How strongly is ¹²⁷I⁻–¹³²Xe bound?

Let ρ = r/(4.3 Å) > 0 be the scaled separation in ¹²⁷I⁻–¹³²Xe, and u = 1/ρ. At rotational quantum number J, in cm⁻¹,

H = −B d²/dρ² + BJ(J + 1)u² + V, B = 0.0141, V = −850u⁴ + 1408u⁶ − 6779u⁸ + 9209u¹⁰ − 4500u¹² + 801u¹⁴.

B belongs to the reduced mass 64.68 daltons. V was fitted to counterpoise-corrected CCSD(T) energies in a diffuse triple-zeta basis from 3.7 to 9.2 Å (rms error 0.05% of the depth), so its coefficients are not the true long-range constants. The rounded numbers define H, whose continuum starts at 0.

Bound the lowest energy E at J = 0, and find the highest J at which H has a negative eigenvalue. All claims are about this model, not about experiment.

Bounds, including the tabulated min U and any figure marked "at least" or "at most", are rounded outwards (lower ones down, upper ones up). The percentages below come from the printed numbers.

V is lowest at u = 0.9963 (r = 4.316 Å), so E ≥ −711.23. The harmonic quantum there is 29.76. For any W(u), H = B(−d/dρ + W)(d/dρ + W) + U at J = 0, with U = V − 0.0141(W² + u² dW/du), so E ≥ min U. The wall 801u¹⁴ keeps U bounded below only if W has degree at most 7, with a top coefficient of at most 239 in size. With a constant and one power, the bounds and their slack (the distance to the best upper bound below, −696.43406) are:

W | min U | slack/zero-point energy (14.8)
224 − 225u | −709 | 85%
223 − 226u² | −705.0 | 58%
223 − 227u³ | −701.8 | 36%
222.5 − 228u⁴ | −698.7 | 15%
170 − 174u⁵ | −699.4 | 20%
111 − 113.8u⁶ | −702.0 | 38%
71 − 72u⁷ | −704.5 | 54%

The best of these has U ≈ −698.038 + 580.586u⁴ + 12.859u⁵ + 1408.000u⁶ − 7511.974u⁸ + 9209.000u¹⁰ − 4500.000u¹² + 801.000u¹⁴, with minima −698.04 at u = 0 and −698.67 at u = 1. Each row below adds the power for which the search found the highest bound (the time is for its last solution alone):

added | W | min U | slack | time
u | 192.5 + 77.8u − 276.3u⁴ | −697.11 | 4.6% | 300 ms
u⁶ | 38.19134 + 346.7359u − 463.13936u⁴ + 71.67204u⁶ | −696.43460 | 0.0036% | 300 ms

From above, ρ^1059 exp(−1051.7ρ) has ⟨uⁿ⟩ = 2103.4ⁿ(2118 − n)!/2118!. Its kinetic energy is 7.3669 and ⟨V⟩ = −829.1509 + 1360.3684 − 6499.5175 + 8778.3453 − 4272.8859 + 759.0573, so E ≤ −696.416. With the same exponential, Ritz's method gives −696.43402 with ρ^1058 to ρ^1061 and −696.43406 with ρ^1056 to ρ^1065. The dissociation energy of ¹²⁷I⁻–¹³²Xe thus lies in [696.43406, 696.43460] cm⁻¹, at least 97.9% of the well's depth. The harmonic level, min V plus half the quantum or −696.35, is too high by at least 0.084.

Rotation unbinds the pair once 0.0141J(J + 1) + U/u² ≥ 0 everywhere. With W = 0, V/u² ≥ −757.610, which rules out J ≥ 232. With W = 226.4u − 279u⁴,

U/u² ≈ −725.9154 − 850.0000u² + 1797.0055u³ + 1408.0000u⁴ − 7876.5581u⁶ + 9209.0000u⁸ − 4500.0000u¹⁰ + 801.0000u¹² ≥ −747.9789,

and 0.0141·230·231 = 749.133 rules out J ≥ 230. At J = 229, 60 powers of ρ give an energy of at most −3.45. So the last bound rotational level of ¹²⁷I⁻–¹³²Xe has J = 229.

Gaps and ratios use the printed bounds unless stated. Intermediate decimals and uncertified values are each rounded from full precision, but the harmonic level uses the printed min V and quantum. The final lower bound is that of the W with 4 adjustable terms.